A donor in an oblate valley and a magnetic field

The masses along x, y and z are 1, 1 and 0.5. In effective atomic units H = ½(p_x + A_x)² + ½(p_y + A_y)² + p_z² − 1/r, with A = 0.025(−y, x, 0) for a field B = 0.05. Enclose E, the lowest level with L_z = m = −1 and odd parity under z → −z, in the 3D continuum.

Bounds are rounded outwards (lower ones down, upper ones up). Gaps and percentages come from the printed numbers.

Without the attraction the spectrum starts at E₀ = 0.025, the lowest Landau level.

Lowering every inverse mass to 1 and dropping the harmonic term leaves a Coulomb level with n = 3, so E ≥ −1/(2·1·3²) − 0.025 ≥ −0.08056. The kinetic energy contains ½(p_x² + p_y² + p_z²) and ½p_z². Each can take part of the charge, as a Coulomb problem in 3 and 1 dimensions with n ≥ 3 and 1. Shares in the ratio 9 : 1 give E ≥ −1/20 − 0.025 ≥ −0.07500. From above, the trial function r² e^(−λr) with nℓ = 3d has ⟨H⟩ = (5/7)λ² − (1/3)λ − 0.025 + 0.0025/λ², and λ = 0.33 gives E ≤ −0.03425.

To prove E ≥ ε, show that H − ε has no negative eigenvalue. For a share t of the kinetic energy, write H − ε = [t(p² + λ²)/2 − 1/r] + W. The bracket is diagonal in the Sturmians, which are Coulomb functions with the common exponent λ and ⟨1/r⟩ = 1. Its entries are tλn − 1, with n = radial nodes + ℓ + 1, so only the first few are negative. W is a sum of squares ‖Xψ‖². Projecting each Xψ on a few Sturmians can only lower it, and leaves a finite matrix (Bazley–Fox).

Take t = 1, λ = 0.24 and ε = −0.05381, so that W = 0.0003125(x² + y²) + 0.5p_z² + 0.00001. Drop the last term, which is positive. Let c₁ to c₈ be ψ's coefficients on (nℓ) = 3d, 4d, 5d, 5g, 6d, 6g, 7d, 7g. The bracket is nonnegative on all others, and on these it gives
  −0.28c₁² − 0.04c₂² + 0.2c₃² + 0.2c₄² + 0.44c₅² + 0.44c₆² + 0.68c₇² + 0.68c₈².
Projected on n ≤ 5, the term in x² + y² adds
  0.5425(c₁ − (√6/2)c₂ + (√21/7)c₃ − (5√14/28)c₄ − (√14/28)c₅ + (√35/28)c₆)²
  + 0.8138(c₂ − (3√14/7)c₃ + (5√21/63)c₄ + (3√21/14)c₅ − 0.7476c₆ − (√21/21)c₇ + 0.2697c₈)²
  + 0.3526(c₃ − (31√6/52)c₅ + (3√6/13)c₇)²
  + 0.4082(c₄ − (7√10/26)c₆ + (2√55/65)c₈)²
  + 0.08216(c₅ − (2/3)c₇)²
  + 0.2630(c₆ − (√22/11)c₈)².
The term in p_z² adds
  0.1520(c₁ + (17√6/114)c₂ − 0.1149c₃ − 0.7033c₄ − (2√14/133)c₅ − (5√35/133)c₆)²
  + 0.1611(c₂ + (9√14/119)c₃ + (2√21/357)c₄ − (4√21/119)c₅ − 0.6089c₆)²
  + 0.1089(c₃ + (√6/27)c₄ + (√6/4)c₅ + (2√15/27)c₆)²
  + 0.06667(c₄ + (√10/10)c₆)²
  + 0.06000(c₅)²
  + 0.06000(c₆)².
The sum has the diagonal 0.415, 1.77, 3.00, 1.10, 2.17, 1.62, 0.868, 0.808. Eliminating c₈ down to c₁ gives the pivots 0.808, 0.865, 1.45, 1.70, 0.867, 1.25, 0.663, 0.038. With no negative pivots, E ≥ −0.05381.

Now every square is projected on n ≤ N + 1 and ℓ ≤ max ℓ + 1. The upper bound is Rayleigh–Ritz's on n ≤ N, with its own λ, and both are checked in interval arithmetic.
N | max ℓ | functions | λ | t | lower | upper | gap/binding | seconds, given λ
3 | 2 | 1 | 0.4 | 0.56 | −0.0488 | −0.033 | 0.23 | 0.07
4 | 3 | 2 | 0.45 | 0.48 | −0.0479 | −0.0352 | 0.18 | 0.06
5 | 4 | 4 | 0.4 | 0.53 | −0.04450 | −0.0425 | 0.029 | 0.06
7 | 6 | 9 | 0.4 | 0.53 | −0.044003 | −0.04376 | 0.0035 | 0.06
9 | 8 | 16 | 0.5 | 0.39 | −0.043938 | −0.043901 | 5.4e-4 | 0.07
12 | 11 | 30 | 0.5 | 0.39 | −0.04392772 | −0.0439237 | 5.8e-5 | 0.06
16 | 15 | 56 | 0.6 | 0.29 | −0.043926795 | −0.043926692 | 1.5e-6 | 0.07
22 | 19 | 108 | 0.6 | 0.29 | −0.0439267693 | −0.0439267661 | 4.6e-8 | 0.09
The binding energy obeys 0.0689267661 ≤ E₀ − E ≤ 0.0689267693, and relative gaps use its lower end. The earlier lower bounds fall short of the best upper one by 53% (heaviest mass), 45% (split charge) and 14% (the worked projection).

At N = 12 and ε = −0.04392772, W = 0.305|p_x − ip_y − 0.025i(x − iy)|² + 0.000121875(x² + y²) + 0.805p_z² + 0.00067772. Without the term in |p_x − ip_y − 0.025i(x − iy)|², the bound is −0.0529; without x² + y², the bound is −0.0508; without p_z², the bound is −0.094.

Keeping only the lowest angular momenta, at N = 12 and the same λ, with t searched afresh:
max ℓ | its weight in ψ at N = 22 (uncertified) | lower | upper
2 | 0.8825 | −0.0478 | −0.0356
4 | 0.1057 | −0.04438 | −0.0428
6 | 0.0106 | −0.043978 | −0.04377
8 | 0.0011 | −0.0439332 | −0.043906

The best Ritz function's moments (uncertified), with the first trial's in brackets, are ⟨1/r⟩ ≈ 0.103 (0.110), ⟨x² + y²⟩ ≈ 52.0 (73.5), ⟨z²⟩ ≈ 89.5 (55.1), ⟨p_x² + p_y²⟩ ≈ 0.0795 (0.0622) and ⟨p_z²⟩ ≈ 0.0280 (0.0467).

Varying B:
B | E₀ | binding at least | at most
0.015 | 0.0075 | 0.052501 | 0.052502
0.035 | 0.0175 | 0.063090 | 0.063092
0.05 | 0.025 | 0.068926 | 0.068927
0.07 | 0.035 | 0.075160 | 0.075161

The sector's lowest level of H + gp_z² is concave in g, and its slope is the mean ⟨p_z²⟩. So the chords between lower bounds at ±g and E ≤ −0.0439267661 enclose that mean.
g | lower at g | lower at −g | mean ≥ | ≤
0.3 | −0.0367330763 | −0.0541290396 | 0.023 | 0.035
0.03 | −0.0431021906 | −0.0447800267 | 0.02748 | 0.02845
0.003 | −0.0438430500 | −0.0440107752 | 0.027905 | 0.028004